Certified correlations of a spin-½ Heisenberg strip with four sites, one square and one hexagon per cell

Each cell n ∈ ℤ has spins aₙ, bₙ, cₙ and dₙ of length ½ (ħ = 1), and

H = Σₙ [aₙ·bₙ + aₙ·aₙ₊₁ + bₙ·cₙ + bₙ·bₙ₊₁ + cₙ·dₙ + dₙ·dₙ₊₁].

Bound the mean of O = aₙ·aₙ₊₁, averaged over n, in every ground state, and then other correlations.

Bounds, including those on probabilities, are rounded outwards (lower ones down, upper ones up). Widths and probabilities come from the printed bounds.

The spectrum of O runs from −0.75 to 0.25. A matrix-product state of bond dimension χ = 48 has energy at most U = −2.2004 per cell. A ground state of H is a trial state for H + tΣₙO, so if that operator's energy is at least L(t), then t⟨O⟩ ≥ L(t) − U.

For t = 2, that operator is the sum of the translates of

K = 0.1 a₁·b₁ + 0.9 a₂·b₂ + 1.5 a₁·a₂ + 1.5 a₂·a₃ + 0.4 b₁·c₁ + 0.6 b₂·c₂ + b₁·b₂ + 0.4 c₁·d₁ + 0.6 c₂·d₂ + d₁·d₂.

The lowest sectors of K begin at −3.514 for total spin ½, −3.217 for 3/2 and −2.065 for 5/2. So ⟨O⟩ ≥ (−3.514 + 2.2004)/2 ≥ −0.657.

For t = −1, take

K = a₂·b₂ + b₂·c₂ + b₂·b₃ + c₂·d₂ + d₁·d₂.

The cluster also holds a₃, which this operator leaves free but the sectors count. The sectors of K begin at −2.188 for total spin ½, −2.188 for 3/2, −0.857 for 5/2 and 1.25 for 7/2. So ⟨O⟩ ≤ (−2.188 + 2.2004)/(−1) ≤ −0.012.

Averaged over translations, any state's density matrix on the consecutive sites d₁, a₂, b₂, c₂, d₂, a₃, b₃, c₃, d₃, a₄, b₄ (written d₁…b₄) has equal marginals on its first and last seven spins. Minimizing the energy over all such matrices, at round values of t picked with hindsight from the optimization below, gives:

t | L(t) | ⟨O⟩
−2 | −1.958 | ≤ −0.121
−1 | −1.932 | ≤ −0.268
−0.5 | −2.106 | ≤ −0.188
5 | −4.687 | ≥ −0.498
10 | −7.167 | ≥ −0.497
20 | −12.155 | ≥ −0.498

With t optimized for each side, and shown rounded, the interval closes as follows. Each row rests on separate certificates, which are not printed. At infinite t, H drops out, which leaves a bound on O alone, such as an end of its spectrum. Widths are fractions of the operator's spectral range.

best cluster tried of each length, by L(0) | L(0) | best t (lower, upper) | ⟨O⟩ | width | time
d₁…b₃ | −2.783 | ∞, −1.245 | −0.75 to −0.058 | 69% | 0.06 s
a₁…d₂ | −2.783 | ∞, −1.262 | −0.75 to −0.098 | 65% | 0.08 s
a₁…a₃ | −2.542 | ∞, −1.21 | −0.501 to −0.116 | 39% | 0.1 s
d₁…a₄ | −2.391 | ∞, −1.13 | −0.501 to −0.237 | 26% | 0.4 s
d₁…b₄ | −2.310 | 7.6, −1.1 | −0.497 to −0.270 | 23% | 2 s

Without any U, d₁…b₄ allows −0.501 to 0.25; with U = −1.49999 (χ = 1), −0.501 to 0.229; with U = −1.86 (χ = 2), −0.501 to −0.007; with U = −2.067 (χ = 4), −0.501 to −0.162; with U = −2.16 (χ = 8), −0.500 to −0.235.

The same method bounds other means. The last two columns, from the density matrix that gives L(0) and from the trial state, are uncertified.

operator | spectral range | proved on d₁…b₄ | width | at L(0) | trial state
aₙ·bₙ | 1 | −0.566 to −0.068 | 50% | −0.343 | −0.376
aₙ·aₙ₊₁ | 1 | −0.497 to −0.270 | 23% | −0.424 | −0.368
bₙ·cₙ | 1 | −0.597 to −0.077 | 52% | −0.371 | −0.364
bₙ·bₙ₊₁ | 1 | −0.458 to −0.152 | 31% | −0.344 | −0.298
cₙ·dₙ | 1 | −0.692 to −0.186 | 51% | −0.482 | −0.487
dₙ·dₙ₊₁ | 1 | −0.479 to −0.116 | 36% | −0.345 | −0.306
dₙ·aₙ₊₁ | 1 | −0.105 to 0.238 | 34% | 0.126 | 0.135
aₙ·cₙ | 1 | −0.035 to 0.248 | 28% | 0.170 | 0.180
bₙ·dₙ | 1 | 0.005 to 0.25 | 25% | 0.198 | 0.191

These averages over n have consequences. The spins aₙ and aₙ₊₁ are entangled for at least some n, as −0.27 < −0.25, the limit for separable states, and form a singlet with mean probability 52.0 to 74.7%. The signs of ⟨dₙ·aₙ₊₁⟩ and ⟨aₙ·cₙ⟩ stay open.